(s + p)⊗t₁ᵤ pseudo-Jahn–Teller model with a state-dependent frequency: lowest level of a sector

A level |s⟩ (σz = −1) and three degenerate levels |i⟩ (σz = +1) are mixed by three degenerate vibrations aᵢ. Their number of quanta, N = Σaᵢ†aᵢ, has no cut-off, and in units of one quantum
H = N + 0.25σz + 0.1σzN + 0.2Σᵢ(|s⟩⟨i| + |i⟩⟨s|)(aᵢ + aᵢ†).
Enclose the lowest energy E among the states that H connects to |s⟩ with no quanta.

Bounds are rounded outwards (lower ones down, upper ones up). Gaps, misses and percentage errors come from the printed numbers.

Rotations and reflections leave one state for each N: (Σaᵢ†²)ʲ on the starting state for N = 2j, and Σaᵢ†|i⟩⟨s| on that for N = 2j+1. Raising an |s⟩ state gives Σaᵢaᵢ† = N + 3 as the squared norm, and lowering it gives N. In this chain d(n) = ⟨n|H|n⟩ and β(n) = ⟨n−1|H|n⟩², counting sites from 0.
d(2j) = 2j − 0.25 − 0.1(2j) = 1.8j − 0.25, β(2j) = 0.04(2j).
d(2j+1) = (2j+1) + 0.25 + 0.1(2j+1) = 2.2j + 1.35, β(2j+1) = 0.04(2j+3).
Thus d = −0.25, 1.35, 1.55, 3.55, 3.35, 5.75, 5.15, 7.95, … and β = 0, 0.12, 0.08, 0.2, 0.16, 0.28, 0.24, 0.36, ….

For any weight q > 0, a link can lower the energy by at most qψ(n)² + (β/q)ψ(n−1)², by a completed square. So H ≥ diag R, with R(n) = d(n) − q(n) − β(n+1)/q(n+1) and q(0) = 0. The weights q(2j) = 0.5(2j) and q(2j+1) = 0.5(2j+3) give
R(2j) = 1.8j − 0.25 − 0.5(2j) − 0.08 = 0.8j − 0.33,
R(2j+1) = 2.2j + 1.35 − 0.5(2j+3) − 0.08 = 1.2j − 0.23.
So R = −0.33, −0.23, 0.47, 0.97, 1.27, … and E ≥ R(0) = −0.33.

Now keep sites 0 to 3 exact. For the tail, q(2j) = 0.64(2j) and q(2j+1) = 0.64(2j+3) give
R(2j) = 1.8j − 0.25 − 0.64(2j) − 0.0625 = 0.52j − 0.3125,
R(2j+1) = 2.2j + 1.35 − 0.64(2j+3) − 0.0625 = 0.92j − 0.6325.
Beyond site 3, R(n) ≥ R(4) = 0.7275 ≥ x = −0.3238, so there the pivots of H − x, eliminated inwards by p(n) = d(n) − x − β(n+1)/p(n+1), are at least q(n). From q(4) = 2.56, rounding down:
p(3): 3.8738 − 0.16/2.56 → 3.8113
p(2): 1.8738 − 0.2/3.8113 → 1.8213
p(1): 1.6738 − 0.08/1.8213 → 1.6298
p(0): 0.0738 − 0.12/1.6298 → 0.0001
All are positive, so E ≥ −0.3238. The state ψ = (100, −21, 3) has Σψ² = 10450 and Σdψ² = −2500 + 595.35 + 13.95 = −1890.7, and the links subtract 2(2100√0.12 + 63√0.08) ≥ 1490.5, so ⟨H⟩ ≤ (−1890.7 − 1490.5)/10450 ≤ −0.3235.

The coupling lowers the level by S = d(0) − E ≈ 0.0736. Each row is a separate certificate, whose pivots keep more digits than the worked ones.
last site kept | lower (pivots) | upper (chain cut there) | gap/S | time
1 | −0.3245 | −0.3217 | 0.038 | 3 ms
2 | −0.323644 | −0.323579 | 8.8e-4 | 5 ms
3 | −0.32363297 | −0.32363208 | 1.2e-5 | 4 ms
4 | −0.323632708 | −0.323632696 | 1.6e-7 | 3 ms

The bound −0.33 misses by 8.7% of S, of which 81% is ⟨R⟩ − R(0) and 19% the dropped squares. Uncertified, ⟨N⟩ ≈ 0.0453 and ⟨σz⟩ ≈ −0.914.

Second-order perturbation theory about site 0 gives −0.25 − 0.12/1.6 ≈ −0.325000, which is too low by 1.9% of S. Fourth order adds (0.12/1.6²)(0.12/1.6 − 0.08/1.8) ≈ 0.001432, and the sum, −0.323568, is too high by 0.088% of S.

With the couplings scaled by λ, new round weights, and the miss and S taken from each row's upper bound:
λ | bound from the least R | E | its miss/S
0.25 | −0.255000 | [−0.254682, −0.254681] | 6.8%
0.5 | −0.27000 | [−0.26867, −0.26866] | 7.2%
1.5 | −0.4300 | [−0.4122, −0.4121] | 11%
2 | −0.5700 | [−0.5307, −0.5306] | 14%
3 | −0.85000 | [−0.84266, −0.84265] | 1.2%